Replacing the long-range repulsion in a C₈H₈ dianion with one square by a short-range lower bound

The neutral parent is C₈H₈, with the SMILES C=CC1=C(C=C)C=C1. Its eight carbons, numbered in that order, have one π orbital each, and the eight bonds are 1–2–3–4–5–6, 7–8, 3–8 and 4–7. The Hamiltonian is H = −Σ tᵢⱼhᵢⱼ + U Σ nᵢ↑nᵢ↓ + Σ Vᵢⱼ(nᵢ − 1)(nⱼ − 1), where hᵢⱼ = Σσ (c†ᵢσ cⱼσ + h.c.) hops along a bond. The hopping tᵢⱼ is 2.6 eV on 1–2 and 5–6, 2.2 eV on 2–3 and 4–5, and 2.4 eV on the other bonds, with U = 8 eV. The geometry is idealized as flat, with bonds of 1.4 Å, regular rings, radial bonds from the rings and 120° angles in the chains; 1–2–3–4 and 3–4–5–6 are trans. The last sum has each pair of atoms once. At r Å apart, Vᵢⱼ is the screened form U/(2√(1 + 0.6117r²)) rounded to 0.01 eV, which at the shortest distances gives 2.70 eV at 1.40 Å, 2.17 eV at 1.98 Å and 1.87 eV at 2.42 Å.

E₀ is the lowest energy of this finite Pariser–Parr–Pople model with 10 π electrons. How much of the repulsion can a short-range model keep, while staying below it as an operator?

Bounds are rounded outwards (lower ones down, upper ones up), and the uniform repulsion W is rounded down. Errors come from the printed numbers.

Up to one-body terms the repulsion is ½Σᵢⱼ Vᵢⱼnᵢnⱼ, with Vᵢᵢ = U. Its rows for inequivalent atoms are:
atom 1: 8.00, 2.70, 1.87, 1.28, 1.04, 0.82, 1.15, 1.53
atom 2: 2.70, 8.00, 2.70, 1.77, 1.42, 1.04, 1.42, 1.77
atom 3: 1.87, 2.70, 8.00, 2.70, 1.77, 1.28, 2.17, 2.70
atom 7: 1.15, 1.42, 2.17, 2.70, 1.77, 1.53, 8.00, 2.70

Put xᵢ = nᵢ − ρᵢ, with ρ = (1.32, 1.11, 1.29, 1.29, 1.11, 1.32, 1.28, 1.28) rounded from the symmetry-averaged density of H's numerical ground state, so that Σxᵢ = 0; all eigenvalues below are on such neutral vectors. If V − W is positive semidefinite on them, dropping ½x·(V − W)x can only lower the energy. This is Onsager's argument, and it leaves the repulsion W and a one-body potential. The simpler model's ground state, tried in the full H, also gives an upper bound. A uniform on-site W can be as large as V's least eigenvalue, 4.603 eV, whose charge pattern is (0.11, −0.29, 0.54, −0.54, 0.29, −0.11, 0.33, −0.33). With W = 4.6 eV, the dropped term's mean in H's numerical ground state is spread over V's eigenvectors as follows.

eigenvalue v | ⟨x²⟩ along it | ½(v − 4.6)⟨x²⟩
4.603 | 0.5896 | 0.001
4.947 | 0.5659 | 0.098
5.181 | 0.5102 | 0.148
5.585 | 0.4107 | 0.202
6.019 | 0.3937 | 0.279
7.714 | 0.2280 | 0.355
8.991 | 0.1130 | 0.248

A small semidefinite program then chooses, for each of three ranges, a W that is positive semidefinite on neutral vectors and makes that mean nearly least, and V − W ⪰ 0 is checked exactly after rounding. The table has one entry of each symmetry class where some W isn't 0.

atom or pair | V | W on-site | W up to one bond | W up to two bonds
1 | 8.00 | 5.58 | 6.43 | 6.56
2 | 8.00 | 4.49 | 6.04 | 6.19
3 | 8.00 | 4.38 | 5.04 | 6.14
7 | 8.00 | 4.74 | 5.77 | 6.28
1–2 | 2.70 | 0 | 1.06 | 1.18
2–3 | 2.70 | 0 | 0.46 | 0.91
3–4 | 2.70 | 0 | 0.22 | 0.98
3–8 | 2.70 | 0 | 0.23 | 0.93
7–8 | 2.70 | 0 | 0.72 | 1.23
1–3 | 1.87 | 0 | 0 | 0.31
2–4 | 1.77 | 0 | 0 | 0.20
2–8 | 1.77 | 0 | 0 | 0.05
3–7 | 2.17 | 0 | 0 | 0.58

Each interacting model's energy is certified by Cholesky factorization in every spin sector, in about 2.2 s. The best determinant found, which breaks spin symmetry with |n↑ − n↓| up to 0.24, gives 1.503 eV, which is 1.384 eV above the last row's upper bound. Errors are measured from that bound, as shares of this correlation energy.

W | largest eigenvalue of V − W | dropped term's mean in H's state | Σ⟨nᵢ↑nᵢ↓⟩ in the simpler model | E₀ ≥ | E₀ ≤ | lower bound's error
none (Hartree) | 8.99 | 7.797 | 3.14 | −8.834 | 1.627 | 647%
uniform on-site | 4.39 | 1.331 | 2.73 | −1.268 | 0.180 | 100%
on-site | 4.05 | 1.105 | 2.72 | −1.029 | 0.168 | 83%
up to one bond | 1.93 | 0.373 | 2.70 | −0.264 | 0.128 | 28%
up to two bonds | 1.37 | 0.181 | 2.69 | −0.067 | 0.123 | 13%
all of V | 0.00 | 0.000 | 2.68 | 0.118 | 0.119 | –

Cutting V off in the fluctuations x, while keeping the one-body potential, isn't safe. Taking U alone or U and the bonds' Vᵢⱼ as W leaves least eigenvalues of −3.40 and −3.35 eV in V − W, and gives energies of about 3.315 and 0.446 eV, both above E₀.